Entropy of a five-state model with exclusions on the square lattice

Each site of the infinite square lattice is in one of the states a, b, c, d, e. Nearest neighbours may not form the pairs ae, be, cc or dd, in either order. All allowed configurations have weight 1. Bound κ = lim Z^(1/N), where Z sums these weights on a rectangle of N sites with free boundaries. The entropy per site is ln κ.

Bounds are rounded outwards (lower ones down, upper ones up), and the gaps between them come from the printed numbers.

Let λₙ and μₙ be the growth factors of Z per row on an open strip and on a cylinder, with rows of n sites. Building Z column by column instead uses a matrix S that is symmetric, because the weights are mirror symmetric. Rayleigh's principle for S, with half of a strip as trial vector, gives κ^(n−m) ≥ λₙ/λₘ for odd m < n, and tr Sⁿ gives κⁿ ≤ μₙ for even n (Calkin–Wilf).

Each growth factor is the top eigenvalue of a transfer matrix T. Rows equivalent under spatial symmetry, exchanging c with d or exchanging a with b form one class, as do those joined by a slash, which continue alike. Entry (i, j) sums the weights of all rows of class j that can follow one of class i. Rows that are forbidden, or that nothing can follow, are left out.

Strip of 1, on a, c, e: T = [2 2 0; 2 1 1; 0 2 1] has the characteristic factor x³ − 4x² − x + 6, so λ₁ ≈ 3.8558.
Strip of 2, on aa/ab, ac, cd, ce, ee: T = [4 8 2 0 0; 4 6 1 2 0; 4 4 1 2 1; 0 4 1 3 1; 0 0 2 4 1] maps (50, 44, 38, 24, 15) to (628, 550, 477, 301, 187), so 187/15 ≤ λ₂ ≤ 628/50. Numerically, λ₂ ≈ 12.527. Closing it changes nothing, so μ₂ = λ₂.
Strip of 3, on aaa/aab/aba, aac/abc, aca/acb, acd, ace, cac, cad, cdc, cde, cec, ced, cee, ece, eee: T = [8 16 8 8 0 4 4 2 0 0 0 0 0 0; 8 12 8 6 4 2 2 1 2 0 0 0 0 0; 8 16 4 4 0 4 4 1 0 2 2 0 0 0; 8 12 4 4 2 2 2 1 1 1 1 2 0 0; 0 8 0 2 2 4 4 1 1 2 2 2 0 0; 8 8 8 4 8 2 0 1 2 0 0 0 2 0; 8 8 8 4 8 0 2 0 2 0 0 0 2 0; 8 8 4 4 4 2 0 1 2 1 0 2 1 1; 0 8 0 2 2 2 2 1 2 1 1 3 1 1; 0 0 8 4 8 0 0 1 2 1 0 2 2 1; 0 0 8 4 8 0 0 0 2 0 1 2 2 1; 0 0 0 4 4 0 0 1 3 1 1 3 2 1; 0 0 0 0 0 4 4 1 2 2 2 4 1 1; 0 0 0 0 0 0 0 2 4 2 2 4 2 1] maps (29, 25, 25, 21, 13, 22, 21, 19, 11, 11, 11, 6, 7, 4) to (1210, 1037, 1051, 892, 526, 919, 898, 787, 446, 470, 451, 246, 292, 168), so 526/13 ≤ λ₃ ≤ 898/21. Numerically, λ₃ ≈ 41.767.
Cylinder of 3, on aaa/aab, aac/abc, acd, cde, cee, eee: T = [8 24 12 0 0 0; 8 20 8 2 0 0; 8 16 6 2 2 0; 0 8 4 3 4 1; 0 0 4 4 5 1; 0 0 0 6 6 1] maps (292, 247, 211, 88, 38, 21) to (10796, 9140, 7806, 3257, 1407, 777), so 10796/292 ≤ μ₃ ≤ 1407/38. Numerically, μ₃ ≈ 36.995.
Cylinder of 4, on aaaa/aaab/aabb/abab, aaac/aabc/abac, aacd/abcd, acac/acbc, acad/acbd, acdc, acec, aced, cdcd, cdce, cdee, cece, cede, ceee, eeee: T = [16 64 32 16 16 16 0 0 2 0 0 0 0 0 0; 16 56 24 12 12 10 4 4 1 2 0 0 0 0 0; 16 48 20 8 8 8 4 4 1 2 2 0 0 0 0; 16 48 16 12 8 8 8 8 1 2 0 2 2 0 0; 16 48 16 8 12 4 8 8 0 2 0 2 2 0 0; 16 40 16 8 4 8 6 4 1 3 2 1 1 2 0; 0 16 8 8 8 6 10 8 1 3 2 2 2 2 0; 0 16 8 8 8 4 8 10 0 2 2 2 2 2 0; 16 32 16 8 0 8 8 0 1 4 4 2 0 4 1; 0 16 8 4 4 6 6 4 1 4 4 2 1 5 1; 0 0 8 0 0 4 4 4 1 4 5 2 2 6 1; 0 0 0 8 8 4 8 8 1 4 4 3 2 6 1; 0 0 0 8 8 4 8 8 0 2 4 2 3 6 1; 0 0 0 0 0 4 4 4 1 5 6 3 3 7 1; 0 0 0 0 0 0 0 0 2 8 8 4 4 8 1] maps (206, 175, 148, 153, 148, 130, 70, 66, 115, 57, 23, 37, 35, 15, 10) to (26358, 22333, 18923, 19585, 18930, 16638, 8906, 8466, 14667, 7281, 2950, 4732, 4501, 1933, 1288), so 8906/70 ≤ μ₄ ≤ 1933/15. Numerically, μ₄ ≈ 127.79.

Each eigenvalue lies between a Rayleigh quotient and the largest ratio (Tv)ᵢ/vᵢ of a positive vector (Collatz–Wielandt), and what follows uses those enclosures unrounded, or the exact values. The table takes the best m, and gives the least gap so far in ln κ over the entropy, Δ ≈ 1.21 per site. The time at n = 5 includes finding μ₅.
n | m | κ ≥ | κ ≤ | gap/Δ | time
2 | 1 | 3.2489 | 3.5394 | 7.1% | <0.01 s
3 | 1 | 3.2912 | – | 6.0% | <0.01 s
4 | 3 | 3.3520 | 3.3622 | 0.25% | 0.02 s
5 | 3 | 3.3537 | – | 0.21% | 0.09 s
6 | 5 | 3.35621 | 3.35671 | 0.012% | 0.7 s
7 | 5 | 3.35628 | – | 0.011% | 0.7 s
8 | 7 | 3.356373 | 3.356403 | 0.00074% | 20 s

Parity matters here: μ₃^(1/3) = 3.332 is below κ.

Altogether 1.2108609 ≤ ln κ ≤ 1.2108699. With activities exp(∓0.01) for state e, μ₈ gives κ ≤ 3.356075 and κ ≤ 3.356736. By convexity, with κ ≥ 3.356373, its share ρ of the sites obeys 0.0088 ≤ ρ ≤ 0.0109.